Size consistency of a 2-RDM bound: 4 electrons in 4 orbitals of malononitrile with its C4–N5 bond stretched to 2.75 Å, far from one Al–H σ bond and one unpaired electron of H₃C···H···AlH₂ with H1 1.78 Å from C and 1.60 Å from Al

A. Malononitrile (C₃H₂N₂, SMILES N#CCC#N, with its heavy atoms numbered from the left), with its C4–N5 bond stretched from 1.14 to 2.75 Å. Its heavy atoms lie in the xy plane. We keep 4 electrons in 4 localized RHF/6-31G orbitals, and freeze the other 30. Filled in the mean field: 1 = π(C4–N5), 2 = pz(N5). Empty: 3 = π*(C4–N5), 4 = pz(C4).

B. The reacting complex H₃C···H···AlH₂, with H1 1.78 Å from C and 1.60 Å from Al, in a straight line. We keep 3 electrons in 3 localized ROHF/6-31G orbitals of the doublet, and freeze the other 22. Filled in the mean field: 5 = σ(H1–Al). Half filled: 6 = sp(C). Empty: 7 = σ*(H1–Al).

H = Σ h_pq E_pq + ½ Σ (pq|rs)(E_pq E_rs − δ_qr E_ps), where E_pq = a_p†a_q + b_p†b_q, and a and b annihilate up and down electrons. Our bounds are for this finite model, defined by these rounded integrals, with h_pq = h_qp, (pq|rs) = (qp|rs) = (rs|pq) and all others zero. All energies are in millihartree.
h11 = −1465, h22 = −1885, h33 = −1325, h44 = −925, h55 = −1325, h66 = −954, h77 = −647, h13 = 444, h24 = 38, h56 = −45, h57 = −180, h67 = 9
(11|11) = 388, (11|22) = 414, (11|33) = 393, (11|44) = 317, (22|22) = 677, (22|33) = 368, (22|44) = 186, (33|33) = 429, (33|44) = 401, (44|44) = 603, (55|55) = 519, (55|66) = 324, (55|77) = 463, (66|66) = 522, (66|77) = 289, (77|77) = 448
(12|12) = 19, (13|13) = 203, (14|14) = 11, (23|23) = 15, (24|24) = 2, (34|34) = 18, (56|56) = 47, (57|57) = 115, (67|67) = 30
(11|13) = −54, (11|24) = −7, (22|13) = −203, (22|24) = −25, (33|13) = 15, (33|24) = −2, (44|13) = 165, (44|24) = 14, (55|56) = −36, (55|57) = 123, (55|67) = −3, (66|56) = 81, (66|57) = 42, (66|67) = −77, (77|56) = −33, (77|57) = 116, (77|67) = 1
(12|23) = −16, (12|34) = 2, (13|24) = 16, (14|23) = 1, (14|34) = 14, (56|57) = 3, (56|67) = −29, (57|67) = −20

A and B are so far apart that they don't interact, but we treat them as one system, with one electron removed, so N = 6. Does the error of a lower bound add over the two, and how cheaply can we bound the energy E of the lowest singlet to within 0.4, using no density matrix that covers a whole molecule? The variational 2-RDM (two-electron reduced density matrix) lower bound, or bootstrap, is a semidefinite program. Its unknowns are the one- and two-body moments (expectation values), and it minimizes ⟨H⟩ under conditions that the true state meets. The moments that it finds, the minimizer, need not be those of any state. They can be taken real, and averaged over spin rotations, the changes of orbitals' signs that leave H unchanged and a common phase of A's orbitals. We start with the sum rules ⟨N⟩ = 6, ⟨E_pq N⟩ = 6⟨E_pq⟩ and ⟨S²⟩ = 0, and with ⟨O†O⟩ ≥ 0 for every O that removes two electrons (the P condition), adds two (Q) or moves one (G). At each step we try further conditions, going on to larger ones, up to a limit, if none gains much. We shortlist them by their results, and from that list keep the cheapest that meets the target, or else the cheapest that gains at least nine tenths as much as the best.

For orbital 1, say, α1 = a1†a1, β1 = b1†b1, α1′ = 1 − α1, n1 = E11, m1 = 2 − n1, q1 = n1 − 1, S1 is its spin, and z1, s1 and d1 project on zero, single and double occupation. A configuration lists the number of electrons in each orbital. The upper bound comes from a trial state, here the lowest singlet eigenvector, at −6368.615. Its main configurations, with their weights rounded down, are 2200200 51.6%, 0220200 27.2%, 2200110 10.0%, 0220110 5.2%, 1210200 1.3%, 1111200 0.92%. Numbers are computed in floating point unless they are called proved. Proved bounds are rounded outwards. Unproved energies and gains can be off by 1 in their last digit, as we round them so that they add up. Working uses the printed numbers, an expectation value given without working uses the unrounded moments, and a 0 may be a small number rounded.

The best way to share the electrons is A with 4 electrons and spin 0, at −4168.8193, and B with 2 electrons and spin 0, at −2199.7954. On each alone, P, Q and G leave gaps of 0.165 and 0.000, which add up to 0.165. H has no terms that link A and B, so equally good minimizers can differ in the moments that do, and a difference or violation there may cost no energy.

Step 1. P, Q and G give −6397.587, which leaves a gap of 28.972. We show a few of the moments, rounded, in units of 10⁻³. We mostly pick ones that differ a lot from the trial state's, or that a test below depends on.
moment | meaning | trial state | minimizer
m2 | holes in pz(N5) of A | 23 | 525
m5n6 | holes in σ(H1–Al) of B times electrons in sp(C) of B | 185 | 297
m5n7 | holes in σ(H1–Al) of B times electrons in σ*(H1–Al) of B | 33 | 84
q1m2 | excess electrons in π(C4–N5) of A times holes in pz(N5) of A | 5 | 241
S2·S6 | spin correlation of pz(N5) of A and sp(C) of B | 0 | −210
E31 | an electron from π(C4–N5) of A to π*(C4–N5) of A | 17 | −127
E76² | a pair from sp(C) of B to σ*(H1–Al) of B | 8 | 26
Against the trial state, the minimizer changes the terms of H that move no electrons by +3.53. Among the others, it saves most on moving an electron from π(C4–N5) of A to π*(C4–N5) of A (−89.32).

From the trial state to the minimizer, A's mean number of electrons goes 4.0000 → 3.6888, its variance 0.0000 → 0.0338 and its squared spin 0.0000 → 0.2597. A's energy changes by +81.018, and B's by −109.990.

At each step we separately build a bound on each molecule's own energy, and may reserve a numbered test for one of them, even if other kinds of test promise more. To find the other numbered tests, we scan thousands of simple inequalities at the minimizer, and pick a few that it breaks, favouring short ones with a large estimated gain.

Erdahl's T1 condition is ⟨O†O + OO†⟩ ≥ 0 for any sum O of products of three annihilators. The three-body terms cancel.
(1) This tests the amplitude for moving an electron from σ(H1–Al) of B to sp(C) of B with the T1 operators u = a5a6b6, v = a5a7b7 and w = a6a7b7, writing (u,v) for ⟨u†v + vu†⟩.
(u,u) = ⟨α5α6β6 + α5′α6′β6′⟩ = ⟨½ m5 + d6 − ½ m5n6⟩ = ½(216) + 12 − ½(297) = −28.5, which is already impossible
(v,v) = ⟨α5α7β7 + α5′α7′β7′⟩ = ⟨½ m5 + d7 − ½ m5n7⟩ = ½(216) + 17 − ½(84) = 83
(w,w) = ⟨α6α7β7 + α6′α7′β7′⟩ = ⟨1 − ½ n6 − n7 + d7 + ½ n6n7⟩ = 1000 − ½(483) − 44 + 17 + ½(16) = 739.5
(u,v) = ⟨a7†b7†b6a6⟩ = ⟨½ E76²⟩ = ½(26) = 13
(u,w) = ⟨−a7†b7†b6a5⟩ = ⟨−½ E75E76⟩ = −½(−44) = 22
(v,w) = ⟨−a6†a5 + a6†a5α7 + a6†a5β7⟩ = ⟨−½ E65 + ½ E65n7⟩ = −½(350) + ½(6) = −172
For O = 7u − 2v − w, (O,O) = 49(−28.5) + 4(83) + 739.5 − 28(13) − 14(22) + 4(−172) = −1685, which is impossible. The trial state gives 294.

(2) X = n6 + n7 − m5, the electrons in molecule B less 2, takes integer values, so X² ≥ X.
⟨X⟩ = ⟨n6 + n7 − m5⟩ = 483 + 44 − 216 = 311
⟨X²⟩ = ⟨m5 + n6 + n7 + 2 z5 + 2 d6 + 2 d7 − 2 m5n6 − 2 m5n7 + 2 n6n7⟩ = 216 + 483 + 44 + 2(29) + 2(12) + 2(17) − 2(297) − 2(84) + 2(16) = 129
⟨½X(X − 1)⟩ = ½(129) − ½(311) = −91, which is impossible. The trial state gives 0.

(3) Let F be the part of H on molecule A.
Diagonalizing it for each number of electrons and spin that can occur there, and rounding down to eighths, shows that F is at least: (0, 0) 0, (1, ½) −1886.625, (2, 0) −3110.5, (2, 1) −3168.25, (3, ½) −3784.625, (3, 3/2) −3738, (4, 0) −4168.875, (4, 1) −4163.125, (4, 2) −3789, (5, ½) −4073, (5, 3/2) −4029.5, (6, 0) −3645.5, (6, 1) −3699.125, (7, ½) −2778.125, (8, 0) −1323.
With X = n1 + n2 + n3 + n4 − 4, it follows that F ≥ L = −4168.875 − 384 X. This is a subsystem constraint.
As plain numbers, the minimizer has ⟨F⟩ = −4087.8 and ⟨X⟩ = −0.3112, so ⟨F − L⟩ = −4087.8 + 4168.875 + 384(−0.3112) ≈ −38.43, which is impossible. The trial state gives 0.06.

T2 is like T1, but for products of a creator followed by two annihilators. Braces limit O to some orbitals. Three sets in braces give the orbitals for each of O's three factors. We can ask that a few orbitals have a positive reduced density matrix, with only the electron numbers and spins that the other orbitals can complete. Its higher moments are new unknowns, shared with any other condition on those orbitals.
A condition's cost is its number of Lagrange multipliers: one for an equation or inequality, and r(r + 1)/2 for each spin block with r rows, which makes 3724 for P, Q and G. Its least eigenvalue is that of its matrix at the current minimizer, in the moments' units, with a row for each distinct product of operators. Its gain is the rise in the bound when we add it and solve again. A density matrix has a row for each allowed state. Higher moments are chosen to make the least eigenvalue as large as possible, even where kept conditions share them.
We usually include T1 or T2 on one whole molecule, drawn at random. To search for good orbitals for another condition, we estimate the gains of many choices, solve with up to three of the most promising, and list the best. Other candidates may just take the orbitals of a numbered test. In all we solve with 11 conditions, and list 7.
condition | cost | least eigenvalue | gain
(2) alone | 1 | – | 27.658
(3) alone | 1 | – | 26.430
T1 on {5}{6}{5,6,7} | 11 | −35 | 16.224
density matrix of {2,5,6} | 105 | −2.2 | 8.761
(1) for every choice of orbitals | 210 | – | 8.617
density matrices of {1,6,7}, {2,5,6} and {2,6,7} | 315 | −2.2 | 8.850
T2 on {5,6,7} | 423 | −4.1 | 0.639
We keep (2) alone, and the gap falls to 1.314.

Step 2. The unit is now 10⁻⁴.
moment | meaning | trial state | minimizer
m2 | holes in pz(N5) of A | 227 | 888
m5 | holes in σ(H1–Al) of B | 1922 | 1844
m2n6 | holes in pz(N5) of A times electrons in sp(C) of B | 39 | 770
S2·S6 | spin correlation of pz(N5) of A and sp(C) of B | 0 | −326
E31 | an electron from π(C4–N5) of A to π*(C4–N5) of A | 172 | 25

A's mean number of electrons goes 4.0000 → 3.9440, its variance 0.0000 → 0.0529 and its squared spin 0.0000 → 0.0387. A's energy changes by +17.5997, and B's by −18.9135.

(4) An odd number of electrons in molecule B leaves a net spin. With Y = 2 m2 + m5 − n6 − n7 − 1 and T = S5 + S6 + S7, Y + 2Tz is odd, so its square is at least 1, and averaging over rotations gives 3Y² + 4T² ≥ 3.
⟨Y²⟩ = ⟨1 − m5 + 3 n6 + 3 n7 + 8 z2 + 2 z5 + 2 d6 + 2 d7 + 4 m2m5 − 4 m2n6 − 4 m2n7 − 2 m5n6 − 2 m5n7 + 2 n6n7⟩ = 9337
⟨T²⟩ = ⟨¾ s5 + ¾ s6 + ¾ s7 + 2 S5·S6 + 2 S5·S7 + 2 S6·S7⟩ = 387
⟨3Y² + 4T² − 3⟩ = 3(9337) + 4(387) − 30000 = −441, which is impossible. The trial state gives 16.7.

(5) This tests the amplitude for moving two electrons from σ(H1–Al) of B and σ*(H1–Al) of B to sp(C) of B with the T1 operators u = a5b5a7, v = a5a6b6 and w = a5a6b7.
(u,u) = ⟨α5β5α7 + α5′β5′α7′⟩ = ⟨½ n7 + z5 − ½ m5n7⟩ = 43
(v,v) = ⟨α5α6β6 + α5′α6′β6′⟩ = ⟨½ m5 + d6 − ½ m5n6⟩ = 56
(w,w) = ⟨α5α6β7 + α5′α6′β7′⟩ = ⟨½ m5 − ¼ m5n6 − ¼ m5n7 + ¼ n6n7 + ⅓ S5·S6 − ⅓ S5·S7 − ⅓ S6·S7⟩ = 42
(u,v) = ⟨−a6†b6†b5a7⟩ = ⟨−½ E65E67⟩ = 33
(u,w) = ⟨−a6†b7†b5a7⟩ = ⟨−⅙ E65n7 − ⅓ E75E67⟩ = −33
(v,w) = ⟨−b7†b6α5′ + b7†b6α6⟩ = ⟨½ n6E76 − ⅓ E76m5 + ⅙ E75E56⟩ = 33
For O = u − v + w, (O,O) = 43 + 56 + 42 − 2(33) + 2(−33) − 2(33) = −57, which is impossible. The trial state gives 2.2.

T2′ extends T2 by letting each of its two squares add its own single annihilators, on any of the same orbitals, to O.
We solve with 13 conditions, and list 9.
condition | cost | least eigenvalue | gain
(5) alone | 1 | – | 0.413
(4) alone | 1 | – | 0.053
(3) alone | 1 | – | 1.169
T1 on {5}{5,6}{6,7} | 16 | −25 | 0.608
T1 on {5,6,7} | 37 | −40 | 1.133
T2 on {1,2} | 39 | 141 | 0.000
density matrix of {1,2,3} | 105 | −8.0 | 1.195
T2′ on {5,6}†{6,7}{5,6,7} | 274 | −42 | 0.995
density matrices of {1,2,3}, {1,3,4} and {2,5,7} | 315 | −8.0 | 1.203
We keep (3) alone, and the gap falls to 0.145.

In place of our additions, the density matrices of {1,2,3,4} and {5,6,7} would treat each molecule exactly, cost 1007 and leave 0.000. Since H conserves A's number of electrons, we could also fix it with further sum rules, and take the least of the bounds for all possible numbers. For those nearest the trial state's, P, Q and G alone then give −6284.008 for 3, −6368.782 for 4 and −5448.511 for 5.

Our two additions cost 2, and meet the target. Leaving out each addition in turn would lose 2.397 and 1.169. For comparison, P, Q and G would leave 2.444 with all of T1 at a cost of 6958, or 22.151 with all of T2′ at a cost of 74781.

For the conditions that we kept, the Lagrange multipliers write H as a constant plus terms with nonnegative expectation values (a sum-of-squares certificate, too long to print). Rounding them and the trial state, checking in exact arithmetic and rounding the result outwards proves −6368.760 ≤ E ≤ −6368.614.
Evaluating the certificate in the trial state shows where the remaining gap is, rounded so as to add up: 0.001 in P, 0.084 in Q, 0.004 in G and 0.056 in (3). The other condition has under 0.001.